Boundary terms in a cluster bound for the Emery model on the CuO chain

Spin-½ holes move on an infinite one-dimensional lattice with sites A and B in each cell. A is copper, and the rest oxygen. Each cell's bonds, with the far end's cell offset in brackets, are A–B, B–A(1). Each site has two bonds.

  H = Σ_bonds [−t T_ij + V n_i n_j] + Σ_sites [U d_i + ε n_i],

with T_ij = Σ_σ (c†_iσ c_jσ + h.c.), n_i = n_i↑ + n_i↓ and d_i = n_i↑ n_i↓. Here t = 1 and V = 0.5; U = 10, ε = 0 on A; U = 0, ε = 3 on B. There are n = 2/3 holes per site, or 4/3 per cell, and e is the ground-state energy per site.

Take the cluster A0 B0 A1 B1, with sites numbered 1 to 4 in that order. Sites are named by position, so B1 is site B of cell 1. Which equalities between the means of equivalent operators raise its lower bound on e most, starting from equal weights?

Bounds are rounded outwards (lower ones down, upper ones up). Gaps and percentages come from the printed numbers.

Averaging a ground state over the lattice's symmetries keeps its energy and gives equivalent terms equal means. So if a cluster operator h has the same total coefficient, for each type of term, as one cell of H − μ Σ n_i, then 2e − (4/3)μ = ⟨h⟩, which is at least the lowest level λ of h over all sectors of particle number and Sᶻ. Each bound has its own best μ, and a cluster's means refer to a mixture of the lowest states of h with the right density. The cluster has the bonds 12 23 34. Equal weights give
  h = −(2/3)(T_12 + T_23 + T_34) + 5(d_1 + d_3) + (1/3)(n_1 n_2 + n_2 n_3 + n_3 n_4) + 1.5(n_2 + n_4) − μ[0.5(n_1 + n_2 + n_3 + n_4)],
and e ≥ 0.0708 at μ ≈ 2.61. The largest sector has 36 states. Some of the means that should agree are (uncertified)
  d_1 0.007, d_3 0.043;
  n_2 0.391, n_4 0.563;
  T_12 0.751, T_23 0.842, T_34 1.120;
  n_1 n_2 0.241, n_2 n_3 0.233, n_3 n_4 0.333;
  n_1 0.886, n_3 0.827.

Upper bounds come from trial states. Uncorrelated sites, filled at random so as to minimize just the on-site terms, have energy 2/3. A Hartree–Fock state (local spins up to 0.42, a net spin of 0.17 per site) gives e ≤ 0.3021. Matrix-product states of bond dimension 16, 40 and 100 give e ≤ 0.1898, 0.1872 and 0.1867. A gap is the distance from a lower bound to 0.1867, relative to the energy 2/3 − 0.1867 ≈ 0.4800 gained over the uncorrelated sites.

If operators F and G are equivalent in the lattice, a multiple of F − G may be added to h, and the best one forces ⟨F⟩ = ⟨G⟩. We write S_i for the spin at i, X_ij = Σ_σ (c†_iσ c_jσ + h.c.) n_i,−σ, Y_ij = Σ_σ (c†_iσ c_jσ + h.c.)(n_i,−σ − n_j,−σ)², S_ij = ½ c†_i σ c_j + h.c. (σ being the Pauli matrices) and R_kij = c†_k↑ c†_k↓ (c_i↓ c_j↑ + c_j↓ c_i↑) + h.c. For the five types of operator whose means disagree most, among simple ones on up to three orbitals, imposing just the most violated relation gives
  Y_34 − Y_12, with mean 0.447: e ≥ 0.0806;
  T_34 − T_12, with mean 0.369: e ≥ 0.0830;
  X_34 − X_12, with mean 0.237: e ≥ 0.0850;
  X_43 − X_23, with mean 0.206: e ≥ 0.0763;
  n_4 − n_2, with mean 0.172: e ≥ 0.0741.
Each step below makes such trials and keeps the best, reoptimizing all coefficients. An arrow is a translation, and ~ another symmetry.
step | F | G | their sites | ⟨F⟩, ⟨G⟩ before | both after | lower bound | its rise as a share of the starting gap
1 | X_34 | X_12 | A1 B1 → A0 B0 | 0.330, 0.093 | 0.217 | 0.0850 | 12%
2 | n_1 | n_3 | A0 → A1 | 0.898, 0.795 | 0.847 | 0.0956 | 9.1%
3 | n_2 n_3 | n_3 n_4 | B0 A1 ~ A1 B1 | 0.403, 0.229 | 0.324 | 0.1044 | 7.6%
4 | n_3 T_12 | n_1 T_23 | A1 A0 B0 ~ A0 B0 A1 | 0.791, 0.571 | 0.710 | 0.1211 | 14%
5 | T_12 | T_34 | A0 B0 → A1 B1 | 0.956, 0.797 | 0.896 | 0.1295 | 7.2%
6 | S_1·S_23 | S_3·S_12 | A0 B0 A1 ~ A1 A0 B0 | −0.196, −0.269 | −0.225 | 0.1329 | 2.9%
7 | S_2·S_3 | S_3·S_4 | B0 A1 ~ A1 B1 | −0.153, −0.189 | −0.159 | 0.1349 | 1.7%
8 | R_423 | R_234 | B1 B0 A1 ~ B0 A1 B1 | 0.228, 0.169 | 0.199 | 0.1380 | 2.7%
9 | X_21 | X_43 | B0 A0 → B1 A1 | 0.255, 0.230 | 0.237 | 0.1386 | 0.5%
10 | X_24 | X_42 | B0 B1 ~ B1 B0 | 0.119, 0.107 | 0.112 | 0.1389 | 0.3%
11 | S_3·S_4 | S_1·S_2 | A1 B1 → A0 B0 | −0.152, −0.168 | −0.158 | 0.1394 | 0.4%
12 | R_123 | R_312 | A0 B0 A1 ~ A1 A0 B0 | 0.057, 0.050 | 0.055 | 0.1395 | 0.1%
13 | X_32 | X_34 | A1 B0 ~ A1 B1 | 0.229, 0.224 | 0.225 | 0.1398 | 0.3%
14 | X_31 | X_13 | A1 A0 ~ A0 A1 | 0.165, 0.158 | 0.161 | 0.1399 | 0.1%
15 | Y_12 | Y_34 | A0 B0 → A1 B1 | 0.457, 0.453 | 0.453 | 0.1399 | 0%

At step 2 the largest mismatch, 0.133 between T_34 and T_23, would have gained 0.0022, against 0.0106 for the one kept. Steps 1, 4, 6, 7, 8, 9, 10, 11, 12, 13, 14 and 15 bring in operators that h did not contain. Rounded to three decimals, the final certificate, at μ = 2.692, adds to h
  1.099(X_34 − X_12) + 1.39(n_1 − n_3) + 0.203(n_2 n_3 − n_3 n_4) − 0.021(n_3 T_12 − n_1 T_23) + 0.302(T_12 − T_34) + 0.56(S_1·S_23 − S_3·S_12) + 0.68(S_2·S_3 − S_3·S_4) + 0.445(R_423 − R_234) + 0.164(X_21 − X_43) + 0.176(X_24 − X_42) + 0.13(S_3·S_4 − S_1·S_2) + 0.214(R_123 − R_312) + 0.225(X_32 − X_34) + 0.054(X_31 − X_13) + 0.041(Y_12 − Y_34).
With 0, 1, 2, … holes the lowest levels are about 0.00, −3.16, −3.310, −3.309, −3.309, −2.45, −0.80, 3.09, 9.23. The proved minimum gives e ≥ [−3.3097 + 2.692 × 4/3]/2 ≥ 0.1398. A separate certificate, not shown, has less rounded coefficients, and its own minimum over all particle numbers gives 0.1399.

Optimizing the weights of H's terms imposes 7 relations and gives 0.1250. Whole families, with P_ij = c†_i↑ c†_i↓ c_j↓ c_j↑ + h.c., add to that:
family | more relations | lower bound | share of that gap closed
+ X_ij | 6 | 0.1359 | 18%
+ S_i·S_j | 2 | 0.1327 | 12%
+ S_k·S_ij | 2 | 0.1327 | 12%
+ Y_ij | 2 | 0.1311 | 10%
+ n_i d_j | 6 | 0.1279 | 4.7%
+ P_ij | 2 | 0.1269 | 3.1%
+ n_k T_ij | 2 | 0.1257 | 1.1%
+ n_k S_i·S_j | 2 | 0.1256 | 1.0%
+ d_k T_ij | 2 | 0.1253 | 0.5%
+ R_kij | 2 | 0.1252 | 0.3%
+ the families on up to two orbitals together | 21 | 0.1385 | 22%
+ the families on up to three orbitals together | 33 | 0.1406 | 25%
The first eight families' largest mismatches at the optimized weights are X_43 0.292 against X_21 0.224; S_1·S_2 −0.135 against S_3·S_4 −0.187; S_1·S_23 −0.200 against S_3·S_12 −0.254; Y_34 0.511 against Y_12 0.405; n_1 d_2 0.019 against n_3 d_4 0.006; P_34 0.060 against P_12 0.047; n_2 T_34 0.381 against n_4 T_23 0.371; n_3 S_1·S_2 −0.087 against n_1 S_2·S_3 −0.099.
The families d_i, d_i d_j and d_k S_i·S_j, with five relations in all, gain next to nothing alone and have no row. The last row took 0.2 s from a warm start, and the 15 chosen relations reach 99% of its gain over their starting point.

The gap 0.0461 of the best bound splits among the terms of H by the difference of their uncertified means:
term | coefficient per site | mean in the bound | in the best trial state | part of the gap
d_i on A | 5 | 0.0270 | 0.0239 | −0.016
n_i on B | 1.5 | 0.4924 | 0.4704 | −0.033
T_ij | −1 | 0.8941 | 0.7999 | 0.094
n_i n_j | 0.5 | 0.3217 | 0.3233 | 0.001

Result: 0.1406 ≤ e ≤ 0.1867, a gap of 9.6%. The lower bound comes from adding the families on up to three orbitals together, by a separate certificate that is not shown. The best mean-field energy found, 0.3021, is too high by 0.1154 to 0.1615.